Glauber dynamics of a lattice gas on the breathing pyrochlore lattice

Every site of the breathing pyrochlore lattice (each site has 3 up-tetrahedron bonds and 3 down-tetrahedron bonds) has a particle (●) or none (○). A configuration's weight has a factor 1/3 per up-tetrahedron bond with both ends occupied, 0 per down-tetrahedron bond with both ends occupied and 1/4 per particle. At rate 1 each site is redrawn given the rest. Bound the generator's least nonzero decay rate Δ, for all large periodic systems whose sides are multiples of 6 cells.

All bounds and ranges are rounded outwards (lower limits down, upper ones up). The percentage width comes from the printed bounds.

Dobrushin's bound. A one-site difference between two coupled copies heals at rate 1. It spreads to a neighbour no faster than its influence, the total variation by which it changes that neighbour's law. So Δ ≥ 1 − Σ influence. Throughout, outside neighbours are treated as independent, even if shared or adjacent, which only adds cases. A site's law, as one neighbour (the partner) changes, with one row for each value of its odds:
other neighbours | odds ●:○ without the partner | P(●) if the partner is ●, ○ | influence
up-tetrahedron bond:
up-tetrahedron ●●, down-tetrahedron ●●● | 0:1 | 0, 0 | 0
up-tetrahedron ●●, down-tetrahedron ○○○ | 1:36 | 1/109, 1/37 | 72/4033
up-tetrahedron ●○, down-tetrahedron ○○○ | 1:12 | 1/37, 1/13 | 24/481
up-tetrahedron ○○, down-tetrahedron ○○○ | 1:4 | 1/13, 1/5 | 8/65
down-tetrahedron bond:
up-tetrahedron ●●●, down-tetrahedron ●● | 0:1 | 0, 0 | 0
up-tetrahedron ●●●, down-tetrahedron ○○ | 1:108 | 0, 1/109 | 1/109
up-tetrahedron ●●○, down-tetrahedron ○○ | 1:36 | 0, 1/37 | 1/37
up-tetrahedron ●○○, down-tetrahedron ○○ | 1:12 | 0, 1/13 | 1/13
up-tetrahedron ○○○, down-tetrahedron ○○ | 1:4 | 0, 1/5 | 1/5
Here 1 − (3·8/65 + 3·1/5) gives Δ ≥ 2/65.

Pairs. Minus the generator is a sum H of projectors hₓ = 1 − (conditional average over site x), which commute unless adjacent, so H² ≥ H + Σ{h,h′} over bonds. Also {h,h′} ≥ −c(h + h′), with c the two sites' maximal correlation given the rest. The largest distinct values:
bond | their odds without each other | joint weights | c²
up-tetrahedron | 1:4, 1:4 | [[1,12], [12,48]] | 96²/(13·60·13·60) = 64/4225
down-tetrahedron | 1:4, 1:4 | [[0,1], [1,4]] | 1²/(1·5·1·5) = 1/25
So the largest c on each bond equals the largest influence, and this gains nothing on Dobrushin.

The coefficient of h may depend on the other sites, which h leaves alone. An exact check shows {h,h′} + ah + a′h′ ≥ 0 with these a, listed by the site's odds without its partner, for partner ●, ○ (a dash where h vanishes):
up-tetrahedron bond: 1:36 → 0.274, 0.016; 1:12 → 0.377, 0.041; 1:4 → 0.539, 0.084
down-tetrahedron bond: 1:108 → –, 0.01; 1:36 → –, 0.028; 1:12 → –, 0.077; 1:4 → –, 0.201
Over its bonds, a site's a add up to 3·0.274 + 3·0.01 = 0.852 amid up-tetrahedron ●●●, down-tetrahedron ○○○; 0.016 + 2·0.377 + 3·0.028 = 0.854 amid up-tetrahedron ●●○, down-tetrahedron ○○○; 2·0.041 + 0.539 + 3·0.077 = 0.852 amid up-tetrahedron ●○○, down-tetrahedron ○○○; 3·0.084 + 3·0.201 = 0.855 amid up-tetrahedron ○○○, down-tetrahedron ○○○. The largest possible sum is 0.855, so Δ ≥ 0.145.

Clusters. A semidefinite program shares the products in H² among the bonds and the connected sets of k sites, so that each set's Σb{h,h′} + Σah is ≥ 0 for every boundary. Then Δ ≥ 1 − Σa, summed over the sets that contain a site.
k | shapes | boundary cases | Δ ≥ (each a constant) | Δ ≥ (each a depends on the neighbours) | unknowns in the latter | seconds
2 | 2 | 23 | 0.0307 | 0.150 | 10 | 0.03
3 | 3 | 145 | 0.515 | 0.545 | 41 | 0.1
4 | 6 | 734 | 0.676 | 0.687 | 92 | 1
Without the positive products of non-neighbours, k = 4 gives 0.687.

Upper bound. Δ ≤ ⟨H²⟩/⟨H⟩ for any test function. Take Σεₓuₓ, with u = 1, 0 on ●, ○ and ε having phases in multiples of π/3 whose differences have mean cosine −1/3 on up-tetrahedron bonds and −1/3 on down-tetrahedron bonds (averaging over the pattern's symmetric images gives every such bond that mean). With dₓ = hₓuₓ, the ratio is 1 + 2Σ_bonds Re(ε*ε′)⟨dd′⟩/Σ_sites |ε|²⟨d²⟩. Each average lies between its extremes over all boundary conditions of a surrounding patch:
patch | ⟨d²⟩ | ⟨dd′⟩ up-tetrahedron | ⟨dd′⟩ down-tetrahedron | Δ ≤
10 sites (0.03 s) | 0.074 to 0.147 | 0.005 to 0.017 | 0.011 to 0.0264 | 0.892
14 sites (0.06 s) | 0.074 to 0.139 | 0.005 to 0.0156 | 0.0111 to 0.0247 | 0.885
20 sites (0.8 s) | 0.074 to 0.115 | 0.0051 to 0.0126 | 0.0111 to 0.0218 | 0.860
Per cell, the last is 1 + (−4·0.0051 − 4·0.0111)/(4·0.115). So 0.687 ≤ Δ ≤ 0.860, a width of 20% of the upper bound.